Glauber dynamics of the Ising antiferromagnet on the cubic lattice

Every site of the cubic lattice (each site has 6 neighbours) has a spin + or −. A configuration's weight has a factor 2/3 per bond with equal spins. At rate 1 each site is redrawn given the rest. Bound the generator's least nonzero decay rate Δ, for all large periodic systems whose sides are multiples of 6 cells.

All bounds and ranges are rounded outwards (lower limits down, upper ones up).

Dobrushin's bound. A one-site difference between two coupled copies heals at rate 1. It spreads to a neighbour no faster than its influence, the total variation by which it changes that neighbour's law. So Δ ≥ 1 − Σ influence. Throughout, outside neighbours are treated as independent, even if shared or adjacent, which only adds cases. A site's law, as one neighbour (the partner) changes, with one row for each value of its odds:
other neighbours | odds +:− without the partner | P(+) if the partner is +, − | influence (decimals rounded up)
+++++ | 32:243 | 64/793, 16/97 | 0.0843
++++− | 8:27 | 16/97, 4/13 | 180/1261
+++−− | 2:3 | 4/13, 1/2 | 5/26
++−−− | 3:2 | 1/2, 9/13 | 5/26
+−−−− | 27:8 | 9/13, 81/97 | 180/1261
−−−−− | 243:32 | 81/97, 729/793 | 0.0843
Here 1 − (6·5/26) is −2/13, so it fails.

Pairs. Minus the generator is a sum H of projectors hₓ = 1 − (conditional average over site x), which commute unless adjacent, so H² ≥ H + Σ{h,h′} over bonds. Also {h,h′} ≥ −c(h + h′), with c the two sites' maximal correlation given the rest. The largest distinct values:
their odds without each other | joint weights | c²
2:3, 2:3 | [[4,9], [9,9]] | 45²/(13·18·13·18) = 25/676
So the largest c equals the largest influence, and this gains nothing on Dobrushin.

Clusters. A semidefinite program shares the products in H² among the bonds and the connected sets of k sites, so that each set's Σb{h,h′} + Σah is ≥ 0 for every boundary. Then Δ ≥ 1 − Σa, summed over the sets that contain a site.
k | shapes | boundary cases | Δ ≥ (each a constant) | Δ ≥ (each a depends on the neighbours) | unknowns in the latter | seconds
2 | 1 | 21 | fails (≈ −0.15) | fails (≈ −0.092) | 12 | 0.03
3 | 1 | 126 | fails (≈ −0.15) | fails (≈ −0.066) | 41 | 0.2
4 | 3 | 830 | fails (≈ −0.13) | fails (≈ −0.052) | 95 | 6

Upper bound. Δ ≤ ⟨H²⟩/⟨H⟩ for any test function. Take Σεₓuₓ, with u = 1, −1 on +, − and ε alternating in sign. With dₓ = hₓuₓ, the ratio is 1 + 2Σ_bonds Re(ε*ε′)⟨dd′⟩/Σ_sites |ε|²⟨d²⟩. Each average lies between its extremes over all boundary conditions of a surrounding patch:
patch | ⟨d²⟩ | ⟨dd′⟩ | Δ ≤
12 sites (0.03 s) | 0.466 to 0.877 | 0.053 to 0.156 | 0.638
14 sites (0.04 s) | 0.478 to 0.861 | 0.054 to 0.155 | 0.624
20 sites (0.9 s) | 0.512 to 0.823 | 0.06 to 0.15 | 0.563
Per cell, the last is 1 + (−6·0.06)/(0.823). So Δ ≤ 0.563, and none of these lower bounds is positive.